Heisenberg ladder of six spins with a uniform cavity mode

With Pauli matrices X, Y, Z, and no cut-off on the quanta, whose energy is the unit,
H = h + a†a + gV(a + a†), g = 0.4,
h = 0.5(X₁ + X₂ + X₃ + X₄ + X₅ + X₆) + 0.25(X₁X₂ + Y₁Y₂ + Z₁Z₂ + X₁X₄ + Y₁Y₄ + Z₁Z₄ + X₂X₃ + Y₂Y₃ + Z₂Z₃ + X₂X₅ + Y₂Y₅ + Z₂Z₅ + X₃X₆ + Y₃Y₆ + Z₃Z₆ + X₄X₅ + Y₄Y₅ + Z₄Z₅ + X₅X₆ + Y₅Y₆ + Z₅Z₆),
V = Z₁ + Z₂ + Z₃ + Z₄ + Z₅ + Z₆.
Enclose the lowest energy E.

Bounds are rounded outwards (lower ones down, upper ones up). Gaps come from the printed numbers.

h has the lowest level −3.310. With |A|² = A†A, dropping |a + gV|² leaves h − 0.16V² ≥ −4.488, where
V² = 6 + 2(Z₁Z₂ + Z₁Z₃ + Z₁Z₄ + Z₁Z₅ + Z₁Z₆ + Z₂Z₃ + Z₂Z₄ + Z₂Z₅ + Z₂Z₆ + Z₃Z₄ + Z₃Z₅ + Z₃Z₆ + Z₄Z₅ + Z₄Z₆ + Z₅Z₆).
The bound ignores the commutators
C = [h, V] = −i(Y₁ + Y₂ + Y₃ + Y₄ + Y₅ + Y₆),
D = [V, C] = −2(X₁ + X₂ + X₃ + X₄ + X₅ + X₆),
C†C = 6 + 2(Y₁Y₂ + Y₁Y₃ + Y₁Y₄ + Y₁Y₅ + Y₁Y₆ + Y₂Y₃ + Y₂Y₄ + Y₂Y₅ + Y₂Y₆ + Y₃Y₄ + Y₃Y₅ + Y₃Y₆ + Y₄Y₅ + Y₄Y₆ + Y₅Y₆).

Eigenstates have ⟨[H, Va]⟩ = ⟨(C − V)a − gV²⟩ = 0. Adding cg times this and its adjoint turns the square into |a + g(1 − c)V − gcC|², and leaves h − g²[(1 + c²)V² − c(1 − c)D + c²C†C]. Its lowest level, a lower bound on E for any c, is at least −4.479 at c = 0.02, −4.476 at 0.03, −4.474 at 0.05, −4.495 at 0.1 and −4.552 at 0.15 (near the best of eleven values tried, 10 ms in all). For c = 0.05 the operator is
h − 0.1604V² + 0.0076D − 0.0004C†C = −0.9648 + 0.4848(X₁ + X₂ + X₃ + X₄ + X₅ + X₆) + 0.25(X₁X₂ + X₁X₄ + X₂X₃ + X₂X₅ + X₃X₆ + X₄X₅ + X₅X₆) + 0.2492(Y₁Y₂ + Y₁Y₄ + Y₂Y₃ + Y₂Y₅ + Y₃Y₆ + Y₄Y₅ + Y₅Y₆) − 0.0708(Z₁Z₂ + Z₁Z₄ + Z₂Z₃ + Z₂Z₅ + Z₃Z₆ + Z₄Z₅ + Z₅Z₆) − 0.0008(Y₁Y₃ + Y₁Y₅ + Y₁Y₆ + Y₂Y₄ + Y₂Y₆ + Y₃Y₄ + Y₃Y₅ + Y₄Y₆) − 0.3208(Z₁Z₃ + Z₁Z₅ + Z₁Z₆ + Z₂Z₄ + Z₂Z₆ + Z₃Z₄ + Z₃Z₅ + Z₄Z₆).

The adiabatic bound works with the coordinate q = (a + a†)/2 instead. The zero-point energy of an oscillator of frequency κ gives a†a ≥ (1 − κ²)q² − (1 − κ)/2, and what is left can be minimized at each q. The lowest level of h + 0.8qV is concave in q, so it lies above its chords, and its slope is at most 4.8 in size. At q = 0, ±0.4, …, ±2.8 it is at least −3.311, −3.498, −3.999, −5.08, −6.496, −8.308, −10.155, −12.021. With κ = 0.05 the worst piece is 0.927 − 4.6175q + 0.9975q² − 0.475, at q ≈ 2.315, so E ≥ −4.892. A finer and wider grid gives −4.890 at κ = 0.05, and a coherent state at q = 2.3 gives E ≤ −4.400.

Ritz gives −3.469 with 1 quantum, −3.508 with 2, −3.622 with 4, −4.216 with 8 and −4.41523 with 16. From below, E ≥ x if every 64×64 pivot Fₙ = h + n − x − (n + 1)g²VFₙ₊₁⁻¹V is positive, where a completed square shows Fₙ ≥ n/2 for large n. With that and Ritz at 33 quanta, E is in [−4.4156775, −4.4156774] (0.1 s). Relative to the shift from h's level (≈ 1.11) the gaps are 6.5% (square), 5.3% (commutator) and 43% (adiabatic).

uncertified means | h | V² | D | C†C
lowest level at c = 0 | 0.77 | 32.84 | 3.94 | 5.10
at c = 0.05 | 0.80 | 33.07 | 3.79 | 5.20
Ritz state, with ⟨a†a⟩ ≈ 5.3 | 0.94 | 33.73 | 3.25 | 5.99

As g varies, with the lower bounds on the left:
g | square | commutator (c) | adiabatic (κ) | E | coherent state
0.1 | −3.331 | −3.326 (0.25) | −3.336 (0.95) | [−3.321, −3.320] | −3.310
0.2 | −3.394 | −3.374 (0.25) | −3.401 (0.82) | [−3.353, −3.352] | −3.310
0.3 | −3.507 | −3.463 (0.25) | −3.562 (0.5) | [−3.415, −3.414] | −3.310
0.4 | −4.488 | −4.474 (0.05) | −4.890 (0.05) | [−4.416, −4.415] | −4.400
0.6 | −11.419 | −11.414 (0.02) | −11.884 (0) | [−11.387, −11.386] | −11.377
0.8 | −21.408 | −21.405 (0.01) | −21.888 (0) | [−21.389, −21.388] | −21.386